The Hartree–Fock weight in SiC, from energy moments

SiC has a bond of 1.64 Å, with z pointing from Si to C. Ĥ is the Coulomb Hamiltonian of 8 electrons (12 more are frozen) in 8 orbitals: 5σ² 6σ² 2π⁴ of Hartree–Fock (RHF) in cc-pVTZ, and the 4 virtual combinations closest to the STO-3G space. Its rounded integrals define a finite-basis problem, not the continuum one. Energies are in mEh, with totals counted from E(RHF) = −326.534 Eh. The Fock levels are 5σ −851 (66% on C), 6σ −462 (78% on Si), 2π −354 (67% on C), 7σ 8 (70% on C), 3π 201 (67% on Si) and 8σ 644 (58% on Si). Percentages are uncertified weights of orbitals on atoms and, below, of vectors in excitations i → a of the RHF determinant (only the largest are listed).

ψ is the lowest of 492 ¹A₁ states (in C₂v), with energy E₀. Bound w = |⟨Φ|ψ⟩|², for the RHF determinant Φ, from its Lanczos coefficients a_k (diagonal) and b_k, which encode its energy moments, and a sharp floor under the second level. Bounds are rounded outwards. Widths are taken from the printed bounds; other table entries, intermediate steps and diagnostics use unrounded values.

As exceptions, (V/D)², the share of the variance and the share of the slack come from the printed numbers.

The second ¹A₁ level (90% 2π² → 7σ²), rounded down, is β = −29. A verified Cholesky factorization of Ĥ − β plus a rank-one term proves that only ψ lies below it (this step needs the whole matrix, and is not timed below). So w is Φ's whole weight below −29. These are the heaviest excitations in ψ, each with the norm V and mean energy D of its part of ĤΦ, and the first-order weight (V/D)² (all uncertified):
excitation | coupling V | energy D | (V/D)² | weight in ψ
6σ 2π → 7σ 3π | 175 | 757 | 0.053 | 0.058
6σ → 7σ | 0 | – | 0 | 0.045
2π² → 3π² | 210 | 917 | 0.052 | 0.035
6σ² → 7σ² | 87 | 630 | 0.019 | 0.033
2π → 3π | 0 | – | 0 | 0.011

Their V² make up 62% of the variance, b₁² = 365.50². As the mean a₁ = 0 lies above β = −29, two moments allow w = 0. Next, a₂ = 1299.49, so the Ritz values are 649.745 ∓ √(649.745² + 365.50²) = −95.75 and 1395.24. As E₀ is below the first, averaging (Ĥ − 1395.24)² in Φ gives w ≤ (365.50² + 1395.24²)/1490.99² ≈ 0.936 (Gauss). For the other side, the pivots of the Lanczos matrix minus β start from d₁ = 29, with d₂ = 1299.49 + 29 − 365.50²/29 = −3278.1. Closing the chain with a* = β + b₂²/d₂ = −29 + 805.43²/(−3278.1) = −226.9 makes β an eigenvalue, with the levels −610.5, −29 and 1712.1 (Gauss–Radau) and the lowest eigenvector (1, −1.6703, 3.5071). No spectrum with these moments has less weight below β (Chebyshev–Markov–Stieltjes), so w ≥ 1/(1 + 1.6703² + 3.5071²) ≈ 0.062.

Repeating this for 10 steps (1 ms to find a_k and b_k), the lowest levels also enclose E₀ (Lehmann, Ritz). The last column uses the uncertified w = 0.7635:
k | a_k | b_k | d_k | a* | E₀ ≥ | E₀ ≤ | w ≥ | w ≤ | width/(1 − w)
1 | 0 | 365 | 29 | 4578 | none | 0 | 0 | 1 | 4.2
2 | 1299 | 805 | −3278 | −227 | −610.5 | −95.7 | 0.062 | 0.936 | 3.7
3 | 2401 | 1342 | 2628 | 656 | −245.3 | −115.4 | 0.271 | 0.901 | 2.7
4 | 2969 | 1644 | 2312 | 1140 | −174.3 | −122.7 | 0.478 | 0.881 | 1.7
5 | 2848 | 1644 | 1708 | 1554 | −155.8 | −127.6 | 0.584 | 0.861 | 1.2
6 | 2667 | 1242 | 1113 | 1356 | −149.5 | −133.1 | 0.633 | 0.826 | 0.82
7 | 2570 | 994 | 1213 | 786 | −145.2 | −137.1 | 0.675 | 0.789 | 0.48
8 | 2398 | 1031 | 1613 | 630 | −141.9 | −138.5 | 0.718 | 0.774 | 0.24
9 | 2102 | 1016 | 1472 | 673 | −140.3 | −138.9 | 0.743 | 0.769 | 0.11
10 | 2162 | 1224 | 1489 | 977 | −139.73 | −139.11 | 0.753 | 0.767 | 0.059

At k = 3, 78% of the slack is in the lower bound, whose spectrum puts 0.66 at −29. The true second level has no weight, and the heaviest excited levels have 0.13 at 49 (44% 6σ → 7σ), 0.0077 at 753 (35% 6σ 2π² → 7σ 3π²) and 0.010 at 818 (20% 5σ 6σ 2π → 7σ² 3π), uncertified. Lowering β to −84 or −117 would leave w ≥ 0.031 or 0. Knowing E₀ = −139.27 would give Gordon's w ≤ 1/(1 + (139.27/365.50)²) ≈ 0.874, and then [0.535, 0.836] at k = 2, [0.666, 0.809] at k = 3 and [0.705, 0.785] at k = 4.

Varying Si–C, with new orbitals each time:
Si–C | b₁ | a₂ | b₂ | β | w ≥ (Cantelli) | w at k = 2 | w later | heaviest excitation
1.40 Å | 357 | 1438 | 840 | 46 | 0.016 | [0.270, 0.948] | [0.7761, 0.7796] at k = 11 | 5.8% 6σ → 7σ
1.64 Å | 365 | 1299 | 805 | −29 | none | [0.062, 0.936] | [0.7616, 0.7642] at k = 12 | 5.8% 6σ 2π → 7σ 3π
1.90 Å | 366 | 1146 | 745 | −97 | none | [0, 0.922] | [0.7607, 0.7646] at k = 13 | 5.9% 2π² → 3π²
2.20 Å | 361 | 994 | 667 | −135 | none | [0, 0.905] | [0.7454, 0.7510] at k = 20 | 9.7% 2π² → 3π²
2.60 Å | 358 | 860 | 586 | −148 | none | [0, 0.885] | [0.7219, 0.7260] at k = 19 | 17% 2π² → 3π²